Certified correlations of a spin-(1, ½, 1, 1) Heisenberg strip with four sites, one square and one pendant spin per cell

Each cell n ∈ ℤ has spins aₙ, bₙ, cₙ and dₙ of lengths 1, ½, 1 and 1 (ħ = 1), and

H = Σₙ [aₙ·bₙ + aₙ·cₙ + aₙ·dₙ + cₙ·aₙ₊₁ + dₙ·aₙ₊₁].

Bound the mean of O = bₙ·aₙ₊₁, averaged over n, in every ground state, and then other correlations.

Bounds, including those on probabilities, are rounded outwards (lower ones down, upper ones up). Widths and probabilities come from the printed bounds.

The spectrum of O runs from −1 to 0.5. A matrix-product state of bond dimension χ = 48 has energy at most U = −5.4062 per cell. A ground state of H is a trial state for H + tΣₙO, so if that operator's energy is at least L(t), then t⟨O⟩ ≥ L(t) − U.

Averaged over translations, any state's density matrix on the consecutive sites a₁, b₁, c₁, d₁, a₂, b₂, c₂, d₂ (written a₁…d₂) has equal marginals on its first and last four spins. Minimizing the energy over all such matrices, at round values of t picked with hindsight from the optimization below, gives:

t | L(t) | ⟨O⟩
−2 | −5.585 | ≤ 0.090
−1 | −5.188 | ≤ −0.218
−0.5 | −5.296 | ≤ −0.220
0.5 | −5.720 | ≥ −0.628
1 | −6.001 | ≥ −0.595
2 | −6.666 | ≥ −0.630

With t optimized for each side, and shown rounded, the interval closes as follows. Each row rests on separate certificates, which are not printed. Widths are fractions of the operator's spectral range.

best cluster tried of each length, by L(0) | L(0) | best t (lower, upper) | ⟨O⟩ | width | time
a₁…a₂ | −6.418 | 15, −3.54 | −0.993 to 0.456 | 97% | 0.5 s
b₁…d₂ | −5.484 | 0.958, −0.839 | −0.594 to −0.243 | 23% | 1 s
a₁…d₂ | −5.483 | 0.957, −0.82 | −0.594 to −0.244 | 23% | 2 s

Without any U, a₁…d₂ allows −1 to 0.5; with U = −4.49999 (χ = 1), −0.926 to 0.5; with U = −5.148 (χ = 2), −0.756 to 0.034; with U = −5.393 (χ = 4), −0.607 to −0.229.

The same method bounds other means. The last two columns, from the density matrix that gives L(0) and from the trial state, are uncertified.

operator | spectral range | proved on a₁…d₂ | width | at L(0) | trial state
aₙ·bₙ | 1.5 | −0.771 to −0.416 | 24% | −0.609 | −0.629
aₙ·cₙ | 3 | −1.412 to −0.995 | 14% | −1.220 | −1.194
bₙ·cₙ | 1.5 | 0.373 to 0.5 | 8.5% | 0.483 | 0.483
cₙ·dₙ | 3 | 0.924 to 1 | 2.5% | 1.000 | 1.000
(cₙ·dₙ)² | 3 | 1 to 1.057 | 1.9% | 1.000 | 1.000
(dₙ·aₙ₊₁)² | 3 | 1.931 to 2.564 | 21% | 2.243 | 2.213
bₙ·aₙ₊₁ | 1.5 | −0.594 to −0.244 | 23% | −0.426 | −0.415
dₙ·cₙ₊₁ | 3 | 0.840 to 1 | 5.3% | 0.998 | 0.932
aₙ·aₙ₊₁ | 3 | 0.732 to 1 | 8.9% | 0.983 | 0.830

These averages over n have consequences. The spins aₙ and bₙ add up to ½ with mean probability 61.0 to 84.8%.